The ground-state spin of Cr₁₃ as a 13-site fragment of the triangular lattice

All 13 sites are Cr³⁺ (s = 3/2). H = Σ J Sᵢ·Sⱼ over 18 bonds (model values, cm⁻¹):
J = 20 on 3–4, 5–6, 8–9, 10–13
J = 12 on 1–3, 1–4, 2–5, 2–6, 4–5, 4–7, 5–7, 7–9, 7–10, 8–12, 9–10, 9–12, 10–11, 11–13
Without diagonalizing, which total spin from 1/2 to 39/2 has the least energy E(S)? M is the total Sᶻ.

Bounds are rounded outwards (lower ones down, upper ones up). Differences and the percentage come from the printed bounds.

Lieb–Mattis fails on the loop 1–3–4–1, with its 3 antiferromagnetic bonds. A best collinear state turns 3, 5, 8, 10 down and frustrates 1–4, 2–6, 4–7, 7–9, 9–12, 11–13, for an energy −558 + 2×162 = −234 and |M| = 15/2. Others tie with it at |M| = 3/2 and 9/2. A matrix-product state certifies E(7/2) ≤ −409.29. Any sector with a lower bound above that is out.

Split H − 38M into solvable pieces, whose minima add up to a lower bound. S(A) sums the spins on the sites A, and a ⊗ b → c gives the sizes of two spins and of their sum. M′ is a piece's own M:
  8 S₃·S₄ − 8M′ is least at 3/2 ⊗ 3/2 → 0: 8×(−3.75) − 8×0 = −30; likewise S₅·S₆, S₈·S₉ and S₁₀·S₁₃
  6 S(1,3,4)² − 30M′ is least at spin 3/2: 6×3.75 − 30×(3/2) = −22.5; likewise S(2,5,6)², S(8,9,12)² and S(10,11,13)²
  6 S(4,5,7)² is least at spin 1/2: 6×0.75 = 4.5; likewise S(7,9,10)²
Bonds in several pieces get their full J: 12 + 8 = 20 on 3–4 (and bonds equivalent by symmetry). The pieces' fields total 30 on 1, 2, 11, 12; 30 + 8 = 38 on 3, 4, 5, 6, 8, 9, 10, 13; 0 on 7. The field missing on single spins costs at most 4×8×(3/2) + 38×(3/2) = 105. Subtract the squares' s(s+1) terms, 405. The sum is −4×30 − 4×22.5 + 2×4.5 − 105 − 405 = −711, so at M = S, E(S) ≥ −711 + 38S. That reaches −409.29 at S ≈ 7.94, and excludes S ≥ 17/2.

A moment bound minimizes ⟨H⟩ requiring only ⟨O†O⟩ ≥ 0 for spin polynomials O of a given degree (at degree 3, scalars and vectors on connected sites), and that S² acts as S(S+1) in the moments used. Optimality adds two facts about a sector's lowest state: ⟨[H, Sᵢ·Sⱼ×Sₖ]⟩ = 0, and ⟨[O, [H, O]]⟩ ≥ 0 for O = Σ c Sᵢ·Sⱼ. Certified bounds on E(S) (costs are for S = 7/2), with a dash where one wasn't run:
S | multiplets | degree 1 (18 moments, <0.1 s) ≥ | degree 2 (507, 0.3 s) ≥ | + optimality (507, 0.6 s) ≥ | + degree 3 (1310, 2 s) ≥ | trial ≤
1/2 | 369,512 | −489.01 | −423.75 | −421.35 | −414.17 | −407.22
3/2 | 679,172 | −489.01 | −424.34 | −421.95 | −414.70 | −408.03
5/2 | 884,520 | −489.01 | −424.27 | −421.65 | −414.69 | −408.68
7/2 | 966,602 | −489.01 | −422.45 | −419.45 | −412.93 | −409.29
9/2 | 933,712 | −489.00 | −416.57 | −413.69 | −407.36 | −399.52
11/2 | 815,112 | −486.46 | −406.07 | – | – | –
13/2 | 649,936 | −479.06 | −390.86 | – | – | –
15/2 | 475,696 | −466.88 | −370.30 | – | – | –
The spins not listed are already excluded.

Degree 1 removes none; degree 2 removes S = 11/2, 13/2 and 15/2; optimality removes none; degree 3 removes S = 9/2. E(7/2) is enclosed to 3.64 cm⁻¹ (0.89% of 409.29). The bounds don't decide among S = 1/2 to 7/2. The trial energy for S = 5/2 is 0.61 cm⁻¹ above that for 7/2, and E(5/2) is enclosed to 6.01.

Uncertified mean ⟨Sᶻᵢ⟩ at M = S = 7/2 in the last relaxation (trial state in brackets): 1.06 (1.00) on {1,2,11,12}, 0.01 (0.13) on {3,6,8,13}, −0.44 (−0.52) on {4,5,9,10}, 0.96 (1.07) on {7}. Over all sites they add up to M, apart from rounding.